A one-dimensional complex A₃B with contact forces

The real line holds three bosons A of mass 2 and charge −1 and one particle B of mass 1 and charge 6. H = Σpᵢ²/2mᵢ + Σgᵢⱼδ(xᵢ − xⱼ) over six pairs (ħ = 1), with the charges' products g(AA) = 1 and g(AB) = −6. Is A₃B stable, and where is the bottom E of its spectrum?

Decimal bounds, including those on the margin of stability, are rounded outwards (lower ones down, upper ones up). Percentages come from the printed bounds.

A pair of reduced mass μ has the cusp exp(−κ|x|), with κ = −μg: κ(AA) = −1 × 1 = −1 and κ(AB) = 6 × 2/3 = 4. So AB is bound at −½ × 4 × 6 = −12.

Hall–Post: the internal kinetic energy is the sum of the pairs' relative ones with weights (mᵢ + mⱼ)/7, and each weight divides that pair's energy. Dropping the AA repulsion leaves E ≥ −3 × 12/(3/7) = −84.

Barta: E is at least the least Hψ/ψ of any positive ψ. The product ψ of the six cusps cancels every δ, and decays in each gap at the rate a = Σκ of the pairs spanning it. With vᵢ = −∂ᵢ ln ψ/mᵢ, the two orderings up to reflection have
ordering | a | v | Hψ/ψ = −Σ½mv² | probability
AAAB | 2, 6, 12 | −1, −2, −3, 12 | −1 − 4 − 9 − 72 = −86 | 1/7
AABA | 2, 6, 2 | −1, −2, 4, 1 | −1 − 4 − 8 − 1 = −14 | 6/7
The least value, in AAAB, proves E ≥ −86. The probabilities go as 1/Πa, and averaging gives E ≤ −170/7 ≤ −24.2857.

The v need not be a gradient. Squaring ∂ᵢ + mᵢvᵢ proves E ≥ −max Σ½mv² whenever the separation speeds of two neighbours, before and after their exchange, add up to at least −2g: −2 for AA and 12 for AB. The optimum rounds to this, with v reversed and negated in mirror images.
ordering | v | Σ½mv²
AAAB | −0.33, −1.33, −2.33, 7.98 | 39.1469
AABA | −2.34, −3.34, 2.66, 4.35 | 39.0915
In AAAB, for instance, AA has 2 × (−1) = −2 and AB has 10.31 + 1.69 = 12 with AABA. Hence E ≥ −39.1469.

For an upper bound, let the rate in a gap depend freely on the two groups that it separates: a = 4.8 for A–A₂B, 9.7 for B–A₃ and 8.1 for A₂–AB.
ordering | probability | v | Σ½mv² | contacts Σga
AAAB | 0.3310 | −2.4, −1.65, −0.8, 9.7 | 56.17 | 4.8 + 8.1 − 58.2 = −45.3
AABA | 0.6690 | −2.4, −1.65, 3.3, 2.4 | 19.69 | 4.8 − 48.6 − 28.8 = −72.6
The unrounded entries give E ≤ −31.7991, and sums of 3, 8 and 24 such functions, with identical particles told apart and then symmetrized, give −33.1259, −33.5008 and −33.6398 (1.3 s).

Against E ≤ −33.6398, relative gaps are 150% for Hall–Post, 156% for Barta and 16% for the unrounded v, whose bound is −39.1205 (8 ms). Dropping the AA repulsion lowers that to −45.036. Uncertified, the optimum's multipliers (and the trial state) give probability 0.478 (0.616) to AABA and 0.522 (0.384) to AAAB, while ⟨δ⟩ is 1.44 (2.29) for AA and 4.59 (4.12) for AB.

The same bound on the fragments gives thresholds of at least −25.6036 for A + A₂B, −12 for A₂ + AB and 0 for B + A₃. So A₃B is stable, by at least 8.0362, or about 24% of |E|.